Weighted cluster bounds for the Kondo lattice model on the Tasaki square lattice at n = 1

Spin-½ electrons move on an infinite two-dimensional lattice with sites A, B and C in each cell. Each site i also has a localized spin ½, labelled i′. Each cell's bonds, with the far end's cell offset in brackets, are of two types:
  α (base): A–A(1,0), A–A(0,1), with t = 1
  β (teeth): A–B, A–C, B–A(1,0), C–A(0,1), with t = 0.7
Coordination numbers are 8 for A, and 2 for B and C.

  H = −Σ_bonds t T_ij + Σ_sites J_K S_i·S_i′,

with T_ij = Σ_σ (c†_iσ c_jσ + h.c.), n_i = n_i↑ + n_i↓ and S_i the spin at i. Here J_K = −4. There is n = 1 electron per site, and e is the ground-state energy per site. How well do clusters of 2 to 5 sites, and stars, bound e from below?

Bounds are rounded outwards (lower ones down, upper ones up), and levels are rounded down unless marked “about”. Unless stated otherwise, gaps and percentages come from the printed numbers.

Single bonds. Sharing each site's terms equally among its bonds writes H as a sum of two-site operators h.
  α, 2 per cell (1 = A, 2 = A): h = −T_12 − 0.5(S_1·S_1′ + S_2·S_2′). With N = 0 to 4 electrons the lowest levels are 0, −1.125, −2.0373, −1.125 and 0.
  β, 4 per cell (1 = A, 2 = B): h = −0.7 T_12 − 0.5 S_1·S_1′ − 2 S_2·S_2′. The levels are 0, −1.0372, −1.6191, −1.0372 and 0.
The minima add, so e ≥ [2 × (−2.0373) + 4 × (−1.6191)]/3 = −3.5170.

Stars. Give each site its own terms and half of each of its bonds. Its neighbours then enter through a single orbital 2, with hopping ½√(Σt²).
  A: Σt² = 4 × 1² + 4 × 0.7², so h = −√1.49 T_12 − 4 S_1·S_1′, with lowest levels 0, −0.5 − 0.1√174 ≥ −1.8191, −2.7756, −0.5 − 0.1√174 ≥ −1.8191 and 0 for N = 0 to 4.
  B and C: Σt² = 2 × 0.7², so h = −√0.245 T_12 − 4 S_1·S_1′, with lowest levels 0, −0.5 − 0.15√22 ≥ −1.2036, −1.5063, −0.5 − 0.15√22 ≥ −1.2036 and 0 for N = 0 to 4.
So e ≥ [−2.7756 + 2 × (−1.5063)]/3 = −1.9294.

Upper bounds come from trial states. Uncorrelated sites, filled at random so as to minimize just the on-site terms, have energy −1. A Fermi sea among frozen local spins (a net spin of 0.43 per site) gives e ≤ −1.6186. Separate strips holding 7/9 of the bonds, in matrix-product states of bond dimension 50, give e ≤ −1.5300. A gap is the distance from a lower bound to −1.6186, relative to the energy −1 + 1.6186 = 0.6186 gained over the uncorrelated sites.

Anderson's clusters. Averaging a ground state over the lattice's symmetries keeps its energy and gives equivalent terms equal means. The equivalent sites are B ~ C. So if a cluster operator h has the same total coefficient, for each type of term, as one cell of H − μ Σ n_i, then 3e − 3μ = ⟨h⟩, which is at least the lowest level λ of h over all sectors of particle number and Sᶻ. Each bound has its own best μ, and a cluster's means refer to a mixture of the lowest states of h with the right density. The table gives the lower bound on e when each total is shared equally, and when the shares are optimized. Sites are named by position, so B10 is site B of cell (1,0).
row | sites | shape | bonds | largest sector | equal weights | optimized | gap | seconds
(a) | A00 B00 A10 | triangle | 1α 2β | 56 | −2.3648 | −2.3648 | 121% | <0.1
(b) | A00 B00 A01 A10 | triangle, one dangling site | 2α 2β | 346 | −2.3565 | −2.1670 | 89% | 0.5
(c) | A00 B00 C00 A01 | triangle, one dangling site | 1α 3β | 346 | −2.3840 | −2.3418 | 117% | 0.4
(d) | A00 B00 A01 A10 A11 | triangle, 4-ring | 4α 2β | 2252 | −2.2464 | −2.0930 | 77% | 4
(e) | A00 B00 C00 A01 A10 | two triangles | 2α 4β | 2252 | −2.1632 | −2.0957 | 77% | 2
With equal weights (c) loses to some smaller cluster. No row reaches the star bound.

Number the sites as listed, from 1. Row (b) has bonds α 13 14, β 12 24. Its optimized weights, at μ = 0.44, round to
  h = −0.75 T_13 − 1.25 T_14 − 1.62 T_12 − 1.18 T_24 − 2.52 S_1·S_1′ − 0.36 S_3·S_3′ − 1.12 S_4·S_4′ − 8 S_2·S_2′ − 0.18 n_1 + 0.31 n_3 − 0.57 n_4 − 0.88 n_2.
With 0, 1, 2, … electrons the lowest levels are about 0.00, −4.54, −7.59, −7.822, −7.822, −7.68, −6.72, −5.19, −2.64. The proved minimum gives e ≥ [−7.8220 + 0.44 × 3]/3 ≥ −2.1674. A separate certificate, not shown, has less rounded coefficients, and its own minimum over all particle numbers gives −2.1670.

Row (d) has bonds α 13 14 35 45, β 12 24. In its certificate, at μ = 0.53, h is the sum over rows of the coefficient times the average of the operators.
operators | equal share | mean at equal shares (uncertified) | optimized coefficient, rounded
T_ij on α bonds, total −2:
  T_13, T_45 | 1/2 | 0.74 | −0.75
  T_14 | 1/4 | 0.42 | −1.1
  T_35 | 1/4 | 1.40 | −0.15
S_i·S_i′ on A, total −4:
  S_1·S_1′, S_4·S_4′ | 1/2 | 0.13 | −3.55
  S_3·S_3′, S_5·S_5′ | 1/2 | 0.12 | −0.45
n_i on A, total −0.53:
  n_1, n_4 | 1/2 | 0.85 | −0.9
  n_3, n_5 | 1/2 | 1.15 | 0.37
The terms that leave no choice add −2.8(T_12 + T_24)/2 − 8 S_2·S_2′ − 1.06 n_2.
The levels are about 0.00, −4.59, −7.61, −7.855, −7.870, −7.869, −7.72, −7.33, −6.60, −5.34, −3.18. The proved minimum gives e ≥ [−7.8701 + 0.53 × 3]/3 ≥ −2.0934. A separate certificate with less rounded coefficients gives −2.0930. Equal weights let ⟨T_35⟩ exceed ⟨T_14⟩ by 0.98, and the optimum brings both to about 0.87.

Reweighting (d) gains 0.1534, or 24% of its gap at equal weights. By the unrounded bounds of separate runs, reweighting only T_ij gives 37% of that gain, only n_i gives 21% and only S_i·S_i′ gives 1%. Reweighting all but T_ij gives 23%, all but n_i gives 42% and all but S_i·S_i′ gives 88%.

The gap 0.4744 of (d) splits among the terms of H by the difference of their uncertified means:
term | coefficient per site | mean in the bound | in the best trial state | part of the gap
T_ij on α bonds | −2/3 | 0.8665 | 0.5262 | 0.2269
T_ij on β bonds | −14/15 | 0.9822 | 0.6244 | 0.3339
S_i·S_i′ on A | −4/3 | 0.1137 | 0.1050 | 0.0116
S_i·S_i′ on B and C | −8/3 | 0.1676 | 0.2044 | −0.0981
These approximate parts add up to 0.4743.

Result: −1.9294 ≤ e ≤ −1.6186, a gap of 50%. The lower bound comes from the stars, as worked above.